Anticommuting sets for a compass model in a field on an infinite decorated chain of three sites per cell

Each site has a spin ½ with Pauli matrices X, Y, Z, and a string is a product of these. H is the sum of h over all shifts of the site numbers by multiples of 3. Enclose the ground-state energy per cell, e₀, for
  (a) h = −3Z₁Z₂ − 3Y₁Y₄ − 3Y₂Y₃ − 2X₂X₄ − 4X₃X₆ − Z₁ − Z₂ − Z₃
  (b) h = −3Z₁Z₂ − 4X₁X₄ − 3X₂X₃ − 4Y₂Y₄ − 3Z₃Z₆ − X₁ − X₂ − X₃
  (c) h = −2Z₁Z₂ − 3Y₁Y₄ − 2Y₂Y₃ + 2X₂X₄ − 3X₃X₆ − X₁ − X₂ − X₃

Bounds are rounded outwards (lower ones down, upper ones up). Percentages come from the rounded numbers as printed.

(a) Giving each term its own lowest eigenvalue, e₀ ≥ −18. After averaging the state over shifts, a string and its shifts have the same mean. These terms anticommute:
  Z₁Z₂ with Y₁Y₄, Y₂Y₃, X₂X₄
  Y₁Y₄ with X₂X₄, Z₁, Z₄Z₅, Z₄
  Y₂Y₃ with X₂X₄, X₃X₆, Z₂, Z₃
  X₂X₄ with Z₂, Z₄Z₅, Y₄Y₇, Z₄
  X₃X₆ with Z₃, Y₅Y₆, Z₆
A sum Σ aP of mutually anticommuting strings squares to Σ a², so it is at least −√(Σ a²). Splitting the terms into such groups,
  −3Z₁Z₂ − 2X₂X₄ − 3Y₁Y₄ ≥ −√(9 + 4 + 9) = −√22
  −Z₃ − 3Y₂Y₃ − 4X₃X₆ ≥ −√(1 + 9 + 16) = −√26
  −Z₁ − Z₂ ≥ −2 (term by term)
and e₀ ≥ −2 − √22 − √26 ≥ −11.7895.

Putting a = ⟨P⟩ gives Σ⟨P⟩² ≤ 1 on any such set. These inequalities can be added with weights, even where the sets overlap. The weighted sets
  1 × {Y₂Y₃, X₂X₄, Z₂}
  3 × {Z₁Z₂, Y₁Y₄, X₂X₄}
  1 × {Y₁Y₄, X₂X₄, Z₄}
  4 × {Y₂Y₃, X₃X₆, Z₃}
add up to 3⟨Z₁Z₂⟩² + 4⟨Y₁Y₄⟩² + 5⟨Y₂Y₃⟩² + 5⟨X₂X₄⟩² + 4⟨X₃X₆⟩² + ⟨Z₁⟩² + ⟨Z₂⟩² + 4⟨Z₃⟩² ≤ 9. By Cauchy–Schwarz, with each squared coupling divided by its coefficient in that sum,
  ⟨h⟩² ≤ 9·(9/3 + 9/4 + 9/5 + 4/5 + 16/4 + 1 + 1 + 1/4) = 1269/10,
so e₀ ≥ −11.2650.

For an upper bound, take the state (unnormalized, with Z = 1 on ↑), repeated every three sites:
  7|↑↑↑⟩ − 3i|↑↑↓⟩ + 6|↑↓↑⟩ − 3i|↑↓↓⟩ + |↓↑↑⟩ + |↓↑↓⟩ − |↓↓↑⟩ + |↓↓↓⟩ on sites 2, 3 and 4, with ⟨Z₂⟩ = 99/107, ⟨X₃⟩ = 102/107, ⟨Z₃⟩ = 13/107, ⟨Y₄⟩ = −78/107, ⟨Z₄⟩ = 67/107, ⟨X₂X₄⟩ = ⟨Y₂Y₃⟩ = 26/107
A term's mean is the product of its parts' means in the blocks. This gives ⟨h⟩ = −3·(67/107)·(99/107) − 3·(−78/107)·(−78/107) − 3·(26/107) − 2·(26/107) − 4·(102/107)·(102/107) − 67/107 − 99/107 − 13/107 ≤ −9.8550.

Hence −11.2650 ≤ e₀ ≤ −9.8550, a gap of 14% of the trial energy's depth below the spectrum's mean (at 0). A ring of 12 sites gives −10.337 (uncertified).

(b) Term by term, e₀ ≥ −20. These terms anticommute:
  Z₁Z₂ with X₁X₄, X₂X₃, Y₂Y₄, X₁, X₂
  X₁X₄ with Y₂Y₄, Z₄Z₅
  X₂X₃ with Y₂Y₄, Z₃Z₆
  Y₂Y₄ with X₂, Z₄Z₅, X₄X₇, X₄
  Z₃Z₆ with X₃, X₅X₆, X₆
Grouping the terms,
  −3Z₁Z₂ − 4X₁X₄ − 4Y₂Y₄ ≥ −√(9 + 16 + 16) = −√41
  −3X₂X₃ − 3Z₃Z₆ ≥ −√(9 + 9) = −3√2
  −X₁ − X₂ − X₃ ≥ −3 (term by term)
and e₀ ≥ −3 − 3√2 − √41 ≥ −13.6458.

The weighted sets
  4 × {Z₁Z₂, X₁X₄, Y₂Y₄}
  1 × {Z₁Z₂, Y₂Y₄, X₂}
  1 × {Y₂Y₄, Z₄Z₅, X₄}
  3 × {X₂X₃, Z₃Z₆}
  1 × {Z₃Z₆, X₃}
add up to 6⟨Z₁Z₂⟩² + 4⟨X₁X₄⟩² + 3⟨X₂X₃⟩² + 6⟨Y₂Y₄⟩² + 4⟨Z₃Z₆⟩² + ⟨X₁⟩² + ⟨X₂⟩² + ⟨X₃⟩² ≤ 10. By Cauchy–Schwarz,
  ⟨h⟩² ≤ 10·(9/6 + 16/4 + 9/3 + 16/6 + 9/4 + 1 + 1 + 1) = 985/6,
so e₀ ≥ −12.8128.

For an upper bound, take these blocks side by side, repeated every three sites:
  2|↑↑⟩ + 3|↑↓⟩ + 3|↓↑⟩ + 2|↓↓⟩ on sites 2 and 4, with ⟨X₂⟩ = ⟨X₄⟩ = 12/13, ⟨Z₂⟩ = ⟨Z₄⟩ = 0, ⟨Y₂Y₄⟩ = 5/13
  3|↑⟩ + |↓⟩ on site 3, with ⟨X₃⟩ = 3/5, ⟨Z₃⟩ = 4/5
This gives ⟨h⟩ = −4·(12/13)·(12/13) − 3·(12/13)·(3/5) − 4·(5/13) − 3·(4/5)·(4/5) − 12/13 − 12/13 − 3/5 ≤ −10.9744.

Hence −12.8128 ≤ e₀ ≤ −10.9744, a gap of 17% of the trial energy's depth below the spectrum's mean (at 0). A ring of 12 sites gives −11.656.

(c) Term by term, e₀ ≥ −15. These terms anticommute:
  Z₁Z₂ with Y₁Y₄, Y₂Y₃, X₂X₄, X₁, X₂
  Y₁Y₄ with X₂X₄, X₁, Z₄Z₅, X₄
  Y₂Y₃ with X₂X₄, X₃X₆, X₂, X₃
  X₂X₄ with Z₄Z₅, Y₄Y₇
  X₃X₆ with Y₅Y₆
Grouping the terms,
  −2Z₁Z₂ + 2X₂X₄ − 3Y₁Y₄ ≥ −√(4 + 4 + 9) = −√17
  −2Y₂Y₃ − 3X₃X₆ ≥ −√(4 + 9) = −√13
  −X₁ − X₂ − X₃ ≥ −3 (term by term)
and e₀ ≥ −3 − √13 − √17 ≥ −10.7287.

The weighted sets
  2 × {Z₁Z₂, Y₂Y₃, X₂}
  2 × {Y₂Y₃, X₃}
  3 × {Z₁Z₂, Y₁Y₄, X₁}
  6 × {Z₁Z₂, Y₁Y₄, X₂X₄}
  6 × {Y₂Y₃, X₃X₆}
add up to 11⟨Z₁Z₂⟩² + 9⟨Y₁Y₄⟩² + 10⟨Y₂Y₃⟩² + 6⟨X₂X₄⟩² + 6⟨X₃X₆⟩² + 3⟨X₁⟩² + 2⟨X₂⟩² + 2⟨X₃⟩² ≤ 19. By Cauchy–Schwarz,
  ⟨h⟩² ≤ 19·(4/11 + 9/9 + 4/10 + 4/6 + 9/6 + 1/3 + 1/2 + 1/2) = 11001/110,
so e₀ ≥ −10.0005.

For an upper bound, take these blocks side by side, repeated every three sites:
  (1 + 6i)|↑⟩ − 6|↓⟩ on site 1, with ⟨X₁⟩ = −12/73, ⟨Y₁⟩ = 72/73, ⟨Z₁⟩ = 1/73
  4|↑↑⟩ + 5|↑↓⟩ + 5|↓↑⟩ + 4|↓↓⟩ on sites 2 and 3, with ⟨X₂⟩ = ⟨X₃⟩ = 40/41, ⟨Z₂⟩ = 0, ⟨Y₂Y₃⟩ = 9/41
This gives ⟨h⟩ = −3·(72/73)·(72/73) − 2·(9/41) + 2·(40/41)·(−12/73) − 3·(40/41)·(40/41) + 12/73 − 40/41 − 40/41 ≤ −8.3204.

Hence −10.0005 ≤ e₀ ≤ −8.3204, a gap of 20% of the trial energy's depth below the spectrum's mean (at 0). A ring of 12 sites gives −8.616.